CO₃²⁹⁺ as an irregular planar cluster: a lower bound from the local energy, built term by term

An electron moves around these fixed nuclei, with positions (x, y, z) in bohr:
  1: charge 6 at (0.02, 0.21, 0)
  2: charge 8 at (−0.16, −0.33, 0)
  3: charge 8 at (0.56, 0.05, 0)
  4: charge 8 at (−0.42, 0.2, 0)
E is the ground-state energy. In atomic units, without the constant repulsion between the nuclei, H = −∇²/2 + V, where V is the sum over the nuclei of −(charge)/(distance from the nucleus). Write Δ for ∇².
A variational calculation with many Gaussians gives E ≈ −71.34 (computed). The task is to prove a lower bound without a basis set.

Terms that are alike share a coefficient, and are written as sums:
  Σ is over all the nuclei
  Σ_A is over nucleus 1
  Σ_B is over nucleus 2
  Σ_C is over nucleus 3
  Σ_D is over nucleus 4
  Σ_K is over the pair (1, 4), 0.44 apart
  Σ_L is over the pair (1, 2), 0.57 apart
  Σ_M is over the pair (1, 3), 0.56 apart
  Σ_O is over the pair (2, 3), 0.81 apart
  Σ_T is over the triple (1, 2, 4)
Inside a sum, a, b and d are the electron's distances from the first, second and third nucleus. So |∇a| = 1 and Δa = 2/a, and c = ∇a·∇b is the cosine of the angle between the directions to the two nuclei. Also r² = x² + y² + z².

The local energy of φ = exp(−S) is
  W = Hφ/φ = V + ΔS/2 − |∇S|²/2.
For any state ψ, integration by parts gives ⟨ψ|H − W|ψ⟩ = ∫|∇ψ − ψ∇φ/φ|²/2 ≥ 0, so E ≥ inf W (Barta's inequality). Here S must be finite inside the region. It may have cusps, but no kink across a surface, which would add a delta function to W. W is concave in the coefficients of S, so optimizing them is a convex problem with one constraint for each configuration, and only a few constraints are active. Adding a multiple of f to S changes W at the rate Δf/2 − ∇S·∇f. It can raise the best bound by at most its coefficient times the sum of these rates, weighted by the active constraints' Lagrange multipliers. Limits are for ε → 0⁺. Where W diverges, the constraint is that its leading coefficient is not negative, and the rates are those of that coefficient. The rates use the printed coefficients. Multipliers and optimized values are only computed. The multipliers add up to 1, apart from those where W diverges, and negligible ones are left out. “Proved” means that W ≥ the bound was verified for all configurations by interval arithmetic on boxes, with 1/r as a coordinate far away, and with each pole bounded through its coefficient. Proved bounds are rounded down, and the gaps and their percentages come from the bounds and E as printed.

Start with S = α Σ_A(a) + β Σ_B(a) + γ Σ_C(a) + δ Σ_D(a), a product of orbitals on all the nuclei. W's poles at the nuclei must not be negative, so α ≥ 6, β ≥ 8, γ ≥ 8 and δ ≥ 8. But far away all the ∇a are parallel, so |∇S|² tends to at least 900, and the best bound is only −450. S needs each cusp only near its own nucleus.

Each new term comes from a scan of simple ones, with additive constants sized from the variational calculation. Every candidate in turn is added, with all the coefficients roughly optimized, and one is picked by how close its bound comes to the computed E, with a penalty for a long formula. The other candidates shown are sampled afterwards, favouring those that gain, but leaving out any that beat it or nearly tie. Pairs of the candidates shown are tried too, though some may be skipped. A pair is kept only if it looks clearly better than those tried that include the term picked and have no tiny coefficient. The search also tries dropping a term that it added earlier. These tries are reported only when they are adopted.

Round 1. About 430 candidates are tried for a term ηf, including these:
  f = Σ_M(ab/(a + b)), Δf = Σ_M(2a/(b(a + b)) + 2b/(a(a + b)) + 2c/(a + b) − 2a(2 + c)/(a + b)² − 2b(2 + c)/(a + b)² + 4ab(1 + c)/(a + b)³).
  f = Σ_O((a − b)²), Δf = Σ_O(12 − 4a/b − 4b/a − 4c).
  f = ln(Σ(exp(−6a))), for which, with m for the sum, ∇m = Σ((−6 exp(−6a))∇a), Δm = Σ((36 − 12/a) exp(−6a)) and Δf = Δm/m − |∇m|²/m².
  f = Σ_L(1/(a + b)), Δf = Σ_L(−2/(a(a + b)²) − 2/(b(a + b)²) + 4(1 + c)/(a + b)³).
  f = Σ_K(ln(a + b)), Δf = Σ_K(2/(a(a + b)) + 2/(b(a + b)) − 2(1 + c)/(a + b)²).
  f = 1/Σ(1/(1 + a)), for which, with m for the sum, ∇m = Σ((−1/(1 + a)²)∇a), Δm = Σ(2/(1 + a)³ − 2/(a(1 + a)²)) and Δf = 2|∇m|²/m³ − Δm/m².
  f = Σ_O(1/(a + b)), Δf = Σ_O(−2/(a(a + b)²) − 2/(b(a + b)²) + 4(1 + c)/(a + b)³).
With all the coefficients optimized again:
  f | best η | bound
  Σ_M(ab/(a + b)) | 16 | −215.1
  Σ_O((a − b)²) | −3.6 | −224.7
  ln(Σ(exp(−6a))) | −1.3 | −74.9
  Σ_L(1/(a + b)) | −3.1 | −329.1
  Σ_K(ln(a + b)) | 1.6 | −380.3
  1/Σ(1/(1 + a)) | 110 | −79.1
  Σ_O(1/(a + b)) | −0.40 | −416.4
Keep ln(Σ(exp(−6a))), so that S = α Σ_A(a) + β Σ_B(a) + γ Σ_C(a) + δ Σ_D(a) + η ln(Σ(exp(−6a))).
With η = −1.34, δ = 1, γ = 0.4, β = 0.55 and α = 0.01, E ≥ −75 is proved, which leaves a gap of 3.7 to the computed E.
At the optimum, the active constraints are:
  (1) (−0.19, 0.044, 0.135), 0.30 from nucleus 1: multiplier 0.58
  (2) (−0.4, 0.31, 0), 0.11 from nucleus 4: multiplier 0.35
  (3) (−0.15, −0.375, 0), 0.046 from nucleus 2: multiplier 0.07
  (4) (0.56 + ε, 0.05, 0), on nucleus 3: εW → γ − 5.75η − 8 (to three digits), multiplier 0.25

Round 2. About 420 candidates are tried for a term ζf, including these:
  f = Σ_K(ln(0.03 + ab)), Δf = Σ_K(2a/(b(0.03 + ab)) + 2b/(a(0.03 + ab)) + 2c/(0.03 + ab) − a²/(0.03 + ab)² − b²/(0.03 + ab)² − 2abc/(0.03 + ab)²).
  f = ln(Σ_A(exp(−15a)) + Σ_B(exp(−15a)) + Σ_C(exp(−15a)) + 0.7 Σ_D(exp(−15a))).
  f = z²/(0.1 + r²)², Δf = 2/(0.1 + r²)² − 28z²/(0.1 + r²)³ + 24r²z²/(0.1 + r²)⁴.
  f = xy/(0.1 + r²)², Δf = 24r²xy/(0.1 + r²)⁴ − 28xy/(0.1 + r²)³.
  f = ln(Σ_A(exp(−4a)) + Σ_B(exp(−4a)) + Σ_C(exp(−4a)) + 1.5 Σ_D(exp(−4a))).
  f = Σ_M(ln(a + b)), Δf = Σ_M(2/(a(a + b)) + 2/(b(a + b)) − 2(1 + c)/(a + b)²).
  f = Σ_K(ln(0.1 + ab)), Δf = Σ_K(2a/(b(0.1 + ab)) + 2b/(a(0.1 + ab)) + 2c/(0.1 + ab) − a²/(0.1 + ab)² − b²/(0.1 + ab)² − 2abc/(0.1 + ab)²).
With all the coefficients optimized again:
  f | rates at (1), (2), (3), (4) | weighted sum | best ζ | bound
  Σ_K(ln(0.03 + ab)) | −3.1, −14, −24, 0 | −8.4 | −0.023 | −74.8
  ln(Σ_A(exp(−15a)) + Σ_B(exp(−15a)) + Σ_C(exp(−15a)) + 0.7 Σ_D(exp(−15a))) | 62, −3.5, −180, −15 | 18 | 0.030 | −74.6
  z²/(0.1 + r²)² | −41, 7.9, 14, 0 | −20 | −0.0033 | −74.9
  xy/(0.1 + r²)² | 4.5, 12, 9.4, 0 | 7.5 | 0.0093 | −74.9
  ln(Σ_A(exp(−4a)) + Σ_B(exp(−4a)) + Σ_C(exp(−4a)) + 1.5 Σ_D(exp(−4a))) | 2.1, 2.3, −31, −3.4 | −1.0 | −1.8 | −73.9
  Σ_M(ln(a + b)) | −0.44, −2.0, −7.1, 1.8 | −1.0 | −0.31 | −74.8
  Σ_K(ln(0.1 + ab)) | −0.58, −3.1, −20, 0 | −2.8 | −0.19 | −74.7
Keep ln(Σ_A(exp(−4a)) + Σ_B(exp(−4a)) + Σ_C(exp(−4a)) + 1.5 Σ_D(exp(−4a))), so that S = α Σ_A(a) + β Σ_B(a) + γ Σ_C(a) + δ Σ_D(a) + η ln(Σ(exp(−6a))) + ζ ln(Σ_A(exp(−4a)) + Σ_B(exp(−4a)) + Σ_C(exp(−4a)) + 1.5 Σ_D(exp(−4a))).
With ζ = −1.8, η = −0.42, δ = −0.09, γ = 0.04, β = 0.18 and α = −0.1, E ≥ −74 is proved, which leaves a gap of 2.7.
At the optimum, the active constraints are:
  (1) (−0.12, 0.06, 0.16), 0.26 from nucleus 1: multiplier 0.48
  (2) (−0.389, 0.284, 0.054), 0.10 from nucleus 4: multiplier 0.32
  (3) (−0.158, −0.344, 0.081), 0.082 from nucleus 2: multiplier 0.2

Round 3. About 420 candidates are tried for a term κf, including these:
  f = Σ_A(1/(0.03 + a²)), Δf = Σ_A(8a²/(0.03 + a²)³ − 6/(0.03 + a²)²).
  f = 1/(0.03 + r²), Δf = 8r²/(0.03 + r²)³ − 6/(0.03 + r²)².
  f = ln(Σ(a)), for which, with m for the sum, ∇m = Σ((1)∇a), Δm = Σ(2/a) and Δf = Δm/m − |∇m|²/m².
  f = Σ_B(ln(0.5 + a)), Δf = Σ_B(2/(a(0.5 + a)) − 1/(0.5 + a)²).
  f = Σ_T(ln(a² + b² + d²)).
  f = (x³ − 3xy²)/(0.1 + r²)³, Δf = −54x³/(0.1 + r²)⁴ + 162xy²/(0.1 + r²)⁴ + 48r²x³/(0.1 + r²)⁵ − 144r²xy²/(0.1 + r²)⁵.
With all the coefficients optimized again:
  f | rates at (1), (2), (3) | weighted sum | best κ | bound
  Σ_A(1/(0.03 + a²)) | 180, 33, 37 | 100 | 0.0083 | −73.41
  1/(0.03 + r²) | 120, 64, 110 | 100 | 0.00033 | −73.87
  ln(Σ(a)) | 0.99, −2.2, −1.6 | −0.55 | −0.62 | −73.66
  Σ_B(ln(0.5 + a)) | 1.6, −4.8, 5.2 | 0.27 | no gain (meaning under about 1% of what is left to gain)
  Σ_T(ln(a² + b² + d²)) | 8.56, −9.12, −7.12 | −0.23 | no gain
  (x³ − 3xy²)/(0.1 + r²)³ | 37, −120, −97 | −40 | −0.0014 | −73.87
Keep Σ_A(1/(0.03 + a²)), so that S = α Σ_A(a) + β Σ_B(a) + γ Σ_C(a) + δ Σ_D(a) + η ln(Σ(exp(−6a))) + ζ ln(Σ_A(exp(−4a)) + Σ_B(exp(−4a)) + Σ_C(exp(−4a)) + 1.5 Σ_D(exp(−4a))) + κ Σ_A(1/(0.03 + a²)).
With κ = 0.008, ζ = −1.4, η = −0.65, δ = −0.02, γ = −0.02, β = 0.23 and α = 0.21, E ≥ −73.5 is proved, which leaves a gap of 2.2.
At the optimum, the active constraints are:
  (1) (−0.364, 0.179, 0.132), 0.14 from nucleus 4: multiplier 0.47
  (2) (−0.23, 0.07, 0.12), 0.26 from nucleus 4: multiplier 0.17
  (3) (−0.43, 0.28, 0), 0.081 from nucleus 4: multiplier 0.16
  (4) (−0.13, −0.39, 0.08), 0.10 from nucleus 2: multiplier 0.15
  (5) (−0.01, 0.13, 0), 0.085 from nucleus 1: multiplier 0.05

Round 4. About 410 candidates are tried for a term νf, including these:
  f = ln(Σ_A(exp(−4a)) + Σ_B(exp(−4a)) + 5 Σ_C(exp(−4a)) + Σ_D(exp(−4a))).
  f = ln(Σ_A(exp(−4a)) + Σ_B(exp(−4a)) + 0.03 Σ_C(exp(−4a)) + Σ_D(exp(−4a))).
  f = ln(Σ_A(exp(−8a)) + Σ_B(exp(−8a)) + 0.03 Σ_C(exp(−8a)) + Σ_D(exp(−8a))).
  f = ln(Σ_A(exp(−8a)) + Σ_B(exp(−8a)) + 30 Σ_C(exp(−8a)) + Σ_D(exp(−8a))).
  f = ln(Σ(1/(1 + a))), for which, with m for the sum, ∇m = Σ((−1/(1 + a)²)∇a), Δm = Σ(2/(1 + a)³ − 2/(a(1 + a)²)) and Δf = Δm/m − |∇m|²/m².
With all the coefficients optimized again:
  f | rates at (1), (2), (3), (4), (5) | weighted sum | best ν | bound
  ln(Σ_A(exp(−4a)) + Σ_B(exp(−4a)) + 5 Σ_C(exp(−4a)) + Σ_D(exp(−4a))) | 3.3, 0.72, −3.8, 5.0, −13 | 1.2 | 0.54 | −72.99
  ln(Σ_A(exp(−4a)) + Σ_B(exp(−4a)) + 0.03 Σ_C(exp(−4a)) + Σ_D(exp(−4a))) | 2.99, 0.501, −5.85, 3.12, −19.9 | 0.027 | no gain
  ln(Σ_A(exp(−8a)) + Σ_B(exp(−8a)) + 0.03 Σ_C(exp(−8a)) + Σ_D(exp(−8a))) | 6.9, 13, −23, −2.4, −49 | −1.0 | no gain
  ln(Σ_A(exp(−8a)) + Σ_B(exp(−8a)) + 30 Σ_C(exp(−8a)) + Σ_D(exp(−8a))) | 8.9, 15, −22, 2.6, −26 | 2.3 | 0.063 | −73.31
  ln(Σ(1/(1 + a))) | 0.099, −0.67, 0.80, 1.7, −3.2 | 0.16 | 3.1 | −73.04
Keep ln(Σ_A(exp(−4a)) + Σ_B(exp(−4a)) + 5 Σ_C(exp(−4a)) + Σ_D(exp(−4a))), so that S = α Σ_A(a) + β Σ_B(a) + γ Σ_C(a) + δ Σ_D(a) + η ln(Σ(exp(−6a))) + ζ ln(Σ_A(exp(−4a)) + Σ_B(exp(−4a)) + Σ_C(exp(−4a)) + 1.5 Σ_D(exp(−4a))) + κ Σ_A(1/(0.03 + a²)) + ν ln(Σ_A(exp(−4a)) + Σ_B(exp(−4a)) + 5 Σ_C(exp(−4a)) + Σ_D(exp(−4a))).
With ν = 0.5, κ = 0.007, ζ = −2.2, η = −0.47, δ = −0.3, γ = 0.12, β = 0.21 and α = 0.13, E ≥ −73.07 is proved, which leaves a gap of 1.7.

So far, S = 0.13 Σ_A(a) + 0.21 Σ_B(a) + 0.12 Σ_C(a) − 0.3 Σ_D(a) − 0.47 ln(Σ(exp(−6a))) − 2.2 ln(Σ_A(exp(−4a)) + Σ_B(exp(−4a)) + Σ_C(exp(−4a)) + 1.5 Σ_D(exp(−4a))) + 0.007 Σ_A(1/(0.03 + a²)) + 0.5 ln(Σ_A(exp(−4a)) + Σ_B(exp(−4a)) + 5 Σ_C(exp(−4a)) + Σ_D(exp(−4a)))
gives E ≥ −73.07. The gap is 2.4% of the binding energy, −E.

The search went further. Those steps are left out, as each gained little or was not proved, but they did lead to a better bound. The best one proved is E ≥ −72.83, which leaves a gap of 1.5, and comes from
  S = 0.5 Σ_A(a) + 0.63 Σ_B(a) + 0.4 Σ_C(a) + 0.07 Σ_D(a) − 0.41 ln(Σ(exp(−6a))) − 2.4 ln(Σ_A(exp(−4a)) + Σ_B(exp(−4a)) + Σ_C(exp(−4a)) + 1.5 Σ_D(exp(−4a))) + 0.006 Σ_A(1/(0.03 + a²)) + 0.4 ln(Σ_A(exp(−4a)) + Σ_B(exp(−4a)) + 5 Σ_C(exp(−4a)) + Σ_D(exp(−4a))) + 3.2 ln(Σ(1/(1 + a))).